Bazley's projection for a perturbed oscillator in five dimensions

(a) A particle in five dimensions has H = −∇² + V with V = V₀ + P, V₀ = r² and P = 6/r⁴ (ħ²/2m = 1). E₀ is its lowest energy with angular momentum ℓ = 3. Bound E₀ from below using only matrix elements of 1/P.
(b) As in (a), with P = 12/r⁴.

Bounds are rounded outwards (lower ones down, upper ones up). Gaps and percentages come from the rounded numbers as printed.

(a) Writing ψ = r³Yf(r), with Y a spherical harmonic, makes f a radial function in 11 dimensions, with ∇²f = f″ + 10f′/r and weight r¹⁰.

With V₀ alone the levels are eₙ = 4n + 11, so E₀ ≥ 11. As P > 0, Cauchy–Schwarz gives P ≥ Σ|φᵢ⟩(M⁻¹)ᵢⱼ⟨φⱼ| over the first few eigenfunctions, with Mᵢⱼ = (φᵢ, φⱼ/P). This leaves all other levels unmoved. Here 1/P = r⁴/6. In units of ‖φ₀‖², integrals are averages over e^(−r²), with ⟨rⁿ⁺²⟩/⟨rⁿ⟩ = (n + 11)/2.

Start with φ₀ = e^(−r²/2):
  M₀₀ = ⟨r⁴/6⟩ = 143/24
The lowest level moves to 11 + 24/143 = 1597/143, which is under e₁ = 15 and so bounds E₀.

Add φ₁ = (1 − 2r²/11)e^(−r²/2), of energy 15 and squared norm 2/11:
  M₀₁ = ⟨r⁴/6 − r⁶/33⟩ = 143/24 − 65/8 = −13/6
  M₁₁ = ⟨r⁴/6 − 2r⁶/33 + 2r⁸/363⟩ = 143/24 − 65/4 + 1105/88 = 299/132
On this span the operator is diag(e) + M⁻¹diag(‖φ‖²) = [[8049/715, 32/715], [16/65, 983/65]]. Its characteristic equation 9295E² − 245206E + 1582331 = 0 has no root below 11.254, which is under e₂ = 19 and so bounds E₀.

Upper bound. Take f = r²φ with φ = e^(−2r²/3). Averaging over the normalized φ², ⟨rⁿ⁺²⟩/⟨rⁿ⟩ = 3(n + 11)/8, so ⟨r²⟩ = 33/8, ⟨r⁴⟩ = 1287/64 and ⟨r⁶⟩ = 57915/512. Then
  norm = ⟨r⁴⟩ = 1287/64
  kinetic = ⟨16r⁶/9 − 16r⁴/3 + 4r²⟩ = 6435/32 − 429/4 + 33/2 = 3531/32
  potential = ⟨r⁶ + 6⟩ = 57915/512 + 6 = 60987/512
and E₀ ≤ (3531/32 + 60987/512)/(1287/64) = 39161/3432 < 11.411.

So 11.254 ≤ E₀ ≤ 11.411, a gap of 46% of the shift that P causes (0.344). Numerically (uncertified) E₀ ≈ 11.3441. On the same scale the lower bounds 11.000, 11.167 and 11.254 miss it by 100%, 51% and 26%, and the upper by 19%.

(b) With V₀ alone the levels are eₙ = 4n + 11, so E₀ ≥ 11. Here 1/P = r⁴/12.

Start with φ₀ = e^(−r²/2):
  M₀₀ = ⟨r⁴/12⟩ = 143/48
The lowest level moves to 11 + 48/143 = 1621/143, which is under e₁ = 15 and so bounds E₀.

Add φ₁ = (1 − 2r²/11)e^(−r²/2), of energy 15 and squared norm 2/11:
  M₀₁ = ⟨r⁴/12 − r⁶/66⟩ = 143/48 − 65/16 = −13/12
  M₁₁ = ⟨r⁴/12 − r⁶/33 + r⁸/363⟩ = 143/48 − 65/8 + 1105/176 = 299/264
On this span the operator is diag(e) + M⁻¹diag(‖φ‖²) = [[8233/715, 64/715], [32/65, 991/65]]. Its characteristic equation 9295E² − 248742E + 1631371 = 0 has no root below 11.5, which is under e₂ = 19 and so bounds E₀.

Upper bound. Take f = r²φ with φ = e^(−5r²/8). Averaging over the normalized φ², ⟨rⁿ⁺²⟩/⟨rⁿ⟩ = 2(n + 11)/5, so ⟨r²⟩ = 22/5, ⟨r⁴⟩ = 572/25 and ⟨r⁶⟩ = 3432/25. Then
  norm = ⟨r⁴⟩ = 572/25
  kinetic = ⟨25r⁶/16 − 5r⁴ + 4r²⟩ = 429/2 − 572/5 + 88/5 = 1177/10
  potential = ⟨r⁶ + 12⟩ = 3432/25 + 12 = 3732/25
and E₀ ≤ (1177/10 + 3732/25)/(572/25) = 13349/1144 < 11.669.

So 11.500 ≤ E₀ ≤ 11.669, a gap of 26% of the shift that P causes (0.638). Numerically (uncertified) E₀ ≈ 11.6376. On the same scale the lower bounds 11.000, 11.335 and 11.500 miss it by 100%, 47% and 22%, and the upper by 4.9%.